20 spin-polarized electrons on Haldane's sphere at 2l = 30 with V₁, V₃ and V₅ repulsion

N = 20 spin-polarized electrons share the 31 orbitals of one Landau level on a sphere, a finite shell with l = 15. That is the value 2l = (3/2) N of the conjugate Laughlin ν = 2/3 state. With n_m the number of pairs of angular momentum 2l − m (m odd), and Haldane's pseudopotentials V_m as coefficients,
H = n₁ + 0.5 n₃ + 0.25 n₅.
Bound the ground-state energy E.

Bounds are rounded outwards (lower ones down, upper ones up), and the certificate's constant down. Gaps come from the printed numbers.

The 15 numbers n_m ≥ 0 sum to 190. Spread evenly over the pair states they give 40.55, the mean energy of all 8.5×10⁷ states. The occupations 0011111111110000000111111111100 of the L_z orbitals give E ≤ 37.05. An unrestricted determinant (0.6 s) gives E ≤ 36.84. Gaps to the best upper bound are given as shares of the 3.71 gained below that mean.

Minimizing ⟨H⟩ over mean n_m, under conditions that every state obeys, bounds E from below. The rank-k density multipole has the square G_k = 20 + 2 Σ R_k(m) n_m ≥ 0, where the 6j symbol in R_k(m) = 31(−1)^m{15 15 30−m; 15 15 k} makes it a polynomial in x = (30 − m)(31 − m)/480 − 1: R₁ = x, R₂ = (480 x² + x − 160)/319. The eleven holes form h_m = n_m − (9/31) w_m ≥ 0 pairs in a channel of w_m states, so n₁ ≥ 531/31, n₃ ≥ 495/31, n₅ ≥ 459/31 and so on.
The G_k with k ≤ 1 leave the bound at the trivial 0.
With G₁ and G₂ alone, the minimum 14.88 has n₃ ≈ 29.76, n₇ = 115.6 and n₂₉ ≈ 44.64, where R₂ ≈ −0.002, −0.467, 0.988 and G₁ = G₂ = 0. Dually, with rounded multipliers, every V_m ≥ 0.1377 + 0.6319 R₁ + 0.4977 R₂, and Σ R_k n_m ≥ −10, so E ≥ 190·0.1377 − 10·1.1296 ≥ 14.86.
With G₁, …, G₃ alone, the minimum 29.17 has n₁ ≈ 29.18, n₇ ≈ 95.41, n₁₉ ≈ 58.58 and n₂₁ ≈ 6.83, where R₃ ≈ 0.136, −0.223, 0.139, −0.118 and G₁ = G₂ = G₃ = 0. Dually, again with rounded multipliers, every V_m ≥ 0.2255 + 0.5763 R₁ + 0.5537 R₂ + 0.2389 R₃, so E ≥ 190·0.2255 − 10·1.3689 ≥ 29.15.
With G₁, …, G₆ alone, the minimum 30.08 has n₁ ≈ 30.09, n₇ ≈ 90.76, n₁₇ ≈ 52.00, n₁₉ ≈ 4.83 and n₂₉ ≈ 12.33, where R₆ ≈ −0.460, −0.150, 0.137, −0.195, 0.913 and G₁ = G₂ = G₃ = G₆ = 0.
With G₁, …, G₈ alone, the minimum 31.98 has n₁ ≈ 17.14, n₃ ≈ 29.69, n₇ ≈ 61.85, n₁₃ ≈ 14.57, n₁₅ ≈ 32.14, n₂₁ ≈ 24.20, n₂₃ ≈ 9.74 and n₂₉ ≈ 0.662, where R₈ ≈ −0.362, 0.267, 0.011, −0.289, −0.112, −0.054, −0.393, 0.850 and G₁ = G₂ = G₃ = G₄ = G₆ = G₇ = G₈ = 0.
Each row gives the bound, and the multipole that its minimum violates most, both from unrounded n_m.
conditions | E ≥ | gap | worst multipole | time
G_k, k ≤ 1 | 0.00 | 993% | G₂ = −168 | <1 ms
G_k, k ≤ 2 | 14.88 | 592% | G₃ = −142 | <1 ms
G_k, k ≤ 3 | 29.17 | 207% | G₇ = −68 | 1 ms
G_k, k ≤ 4 | 29.17 | 207% | G₇ = −68 | 1 ms
G_k, k ≤ 5 | 29.17 | 207% | G₇ = −68 | 2 ms
G_k, k ≤ 6 | 30.08 | 182% | G₇ = −116 | 2 ms
G_k, k ≤ 8 | 31.98 | 131% | G₁₁ = −56 | 4 ms
G_k, k ≤ 10 | 31.98 | 131% | G₁₁ = −56 | 7 ms
G_k, k ≤ 12 | 33.36 | 94% | G₁₃ = −30 | 8 ms
G_k, k ≤ 16 | 33.99 | 77% | G₁₇ = −28 | 10 ms
G_k, k ≤ 20 | 34.04 | 75% | all ≥ 0 | 10 ms
all G_k, holes | 34.41 | 65% | all ≥ 0 | 50 ms

A rounded certificate for the full linear program subtracts
0.2978 G₁ + 0.2585 G₂ + 0.114 G₃ + 0.0053 G₆ + 0.0201 G₇ + 0.0254 G₁₁ + 0.0166 G₁₂ + 0.0044 G₁₇ + 0.0297 G₁₈ + 0.0145 G₁₉ + 0.0274 h₅ + 0.0312 h₁₃ + 0.0592 h₂₇ + 0.0781 h₂₉
from H, leaving the constant −14.81494 and pair energies ≥ 0.25898. So E ≥ 190·0.25898 − 14.81494 ≥ 34.39. The best trial state's excess of 2.45 over that sits, by unrounded values, in G₂ (20%), G₃ (16%), G₁₁ (9%), G₁ (9%), G₇ (8%) and h₅ (8%), with the other 30% in smaller terms. The unrounded certificate, which isn't printed, proves the stronger 34.41.

For cubic O, O†O + OO† has no three-body part, so it constrains the n_m too. Its positivity for O = a†a†a† (T1: 41 blocks up to 5×5, 70 ms) leaves the bound as it is. Adding O = a†a†a (T2: 45 blocks up to 15×15, 0.2 s) gives 35.66 (gap 32%). In all, 35.66 ≤ E ≤ 36.84, with the lower bound from the run with T2, whose own certificate isn't printed.

The mean n_m for m ≤ 19 at each optimum, and the structure factor from all the unrounded n_m (uncertified):
m | x | spread evenly | linear program | + T1, T2 | best trial
1 | 0.81 | 24.11 | 20.30 | 19.05 | 20.65
3 | 0.58 | 22.47 | 20.84 | 23.53 | 21.49
5 | 0.35 | 20.84 | 14.81 | 19.41 | 21.75
7 | 0.15 | 19.20 | 36.52 | 25.41 | 21.06
9 | −0.04 | 17.57 | 15.42 | 18.03 | 18.90
11 | −0.21 | 15.94 | 13.16 | 14.55 | 16.41
13 | −0.36 | 14.30 | 10.16 | 12.08 | 14.18
15 | −0.50 | 12.67 | 14.15 | 12.46 | 12.11
17 | −0.62 | 11.03 | 11.25 | 12.20 | 10.38
19 | −0.73 | 9.40 | 8.53 | 10.19 | 9.12
G_k/20 for k = 1, …, 12, linear program: 0, 0, 0, 0.83, 1.11, 0, 0, 0.53, 1.28, 0.47, 0, 0.
+ T1, T2: 0.002, 0.03, 0.10, 0.47, 0.90, 0.36, 0.41, 0.72, 0.72, 0.41, 0.27, 0.22.
Best trial: 0.03, 0.10, 0.17, 0.67, 0.55, 0.41, 0.51, 0.43, 0.48, 0.45, 0.43, 0.42.

Adding ⟨H⟩ ≤ 36.84 and extremizing each quantity proves that every ground state has 17.12 ≤ ⟨n₁⟩ ≤ 23.83, 15.96 ≤ ⟨n₃⟩ ≤ 30.77, 1.44 ≤ ⟨G₄⟩ ≤ 28.99 and G₁ ≤ 4.16. As L(L + 1) = 240 G₁, its angular momentum is L ≤ 31, out of a possible 110.